How much frustration a ferromagnet on a modulated triangular lattice survives, J = (J₁, −1, −0.5, −1)

Spins 1/2 sit on an infinite triangular lattice with a periodic pattern of couplings. Its 2D cell has four sites (A1 to A4), and A1(1,0) is A1 shifted by (1,0) cells. Each cell's twelve bonds form four symmetry classes:
class 1, J₁ > 0: A1–A4, A2–A3 (making dimers)
class 2, J₂ = −1: A1–A1(1,0), A2–A2(1,0), A3–A3(1,0), A4–A4(1,0) (making chains)
class 3, J₃ = −0.5: A1–A2, A1–A2(1,0), A3–A4(0,1), A3–A4(−1,1) (making chains)
class 4, J₄ = −1: A1–A4(−1,0), A2–A3(−1,0) (making dimers)
H = Σ J Sᵢ·Sⱼ counts each bond once, with ħ = 1. Bound J₁*, the largest J₁ at which the fully polarized state is a ground state.

Bounds are rounded outwards (lower ones down, upper ones up). Gaps come from the printed bounds.

Let p₁, p₂, p₃, p₄ average the singlet projector Π = 1/4 − S·S by class. A cell's energy exceeds the polarized state's by −2J₁p₁ + 4p₂ + 2p₃ + 2p₄. Three spins obey aΠ₁₂ + bΠ₂₃ ≥ Π₁₃/(1/a + 1/b) for a, b > 0, like conductances in series. The path A1–A4(−1,0)–A4 spans a class-1 bond. Sharing each ferromagnetic coupling among that path's symmetry copies gives 2 to its one class-2 bond and 1 to its one class-4 bond. So J₁* ≥ 1/(1/2 + 1) = 2/3.

To test magnons of long wavelength, tilt the spins by small angles proportional to u = 0, −1, 6, 7 on A1, A2, A3, A4, growing by 2 and 0 per cell along the axes. A bond's Π is then proportional to (Δu)², and by class Σ(Δu)² is 2 × 7² = 98, 4 × 2² = 16, 4 × 1² = 4 and 2 × 5² = 50. So J₁* ≤ (16 + 0.5 × 4 + 50)/98 = 34/49 < 0.694.

This optimized state lies below the polarized one for J₁ over its entry, by interval arithmetic.
state | J₁* ≤
one magnon, with Bloch phases (1°, 0°) per cell | 0.693
A search for compact bound states of two, three or four magnons found none that beats one magnon.

Spread the coefficients of −2J₁p₁ + 4p₂ + 2p₃ + 2p₄ over a cluster to make an operator W, perhaps with added terms whose weights cancel over equivalent places. If W ≥ 0, then summing its symmetry copies shows that no state lies below the polarized one, so J₁* ≥ J₁. Here is one of 12 clusters tried with tuned weights, the best trade-off of bound and simplicity in its size range:
I, a triangle with two of its nine neighbours: A1, A2, A1(−1,0), A4(−1,0), A1(−2,0)
The table has the best J₁ at which a search by Newton's method certified each, to 0.001, with the number of free weights in brackets.
cluster | sites | equal weights | tuned weights | added pair terms | added four-site terms | gap relative to 0.693 | seconds
I | 5 | 0.555 | 0.692 (2) | none free | none free | 0.14% | <0.1

At J₁ = 0.69, number the sites of I from 1 to 5 and share out these weights evenly:
Π, class 1, total −1.38: −1.38 over 3–4
Π, class 2, total 4: 3.99 over 1–3; 0.01 over 3–5
Π, class 3, total 2: 1 over 1–2; 1 over 2–3
Π, class 4, total 2: 2 over 1–4
Interval Cholesky factorization proves W ≥ 0.0024 outside the polarized multiplet, where it vanishes, so J₁* ≥ 0.69. The table's 0.692 comes from a separate certificate at that J₁, with the weights tuned to seven decimals.

The best lower bound is the table's entry for I with tuned weights, whose certificate isn't printed. So 0.692 ≤ J₁* ≤ 0.693. The two sides are only 0.001 apart.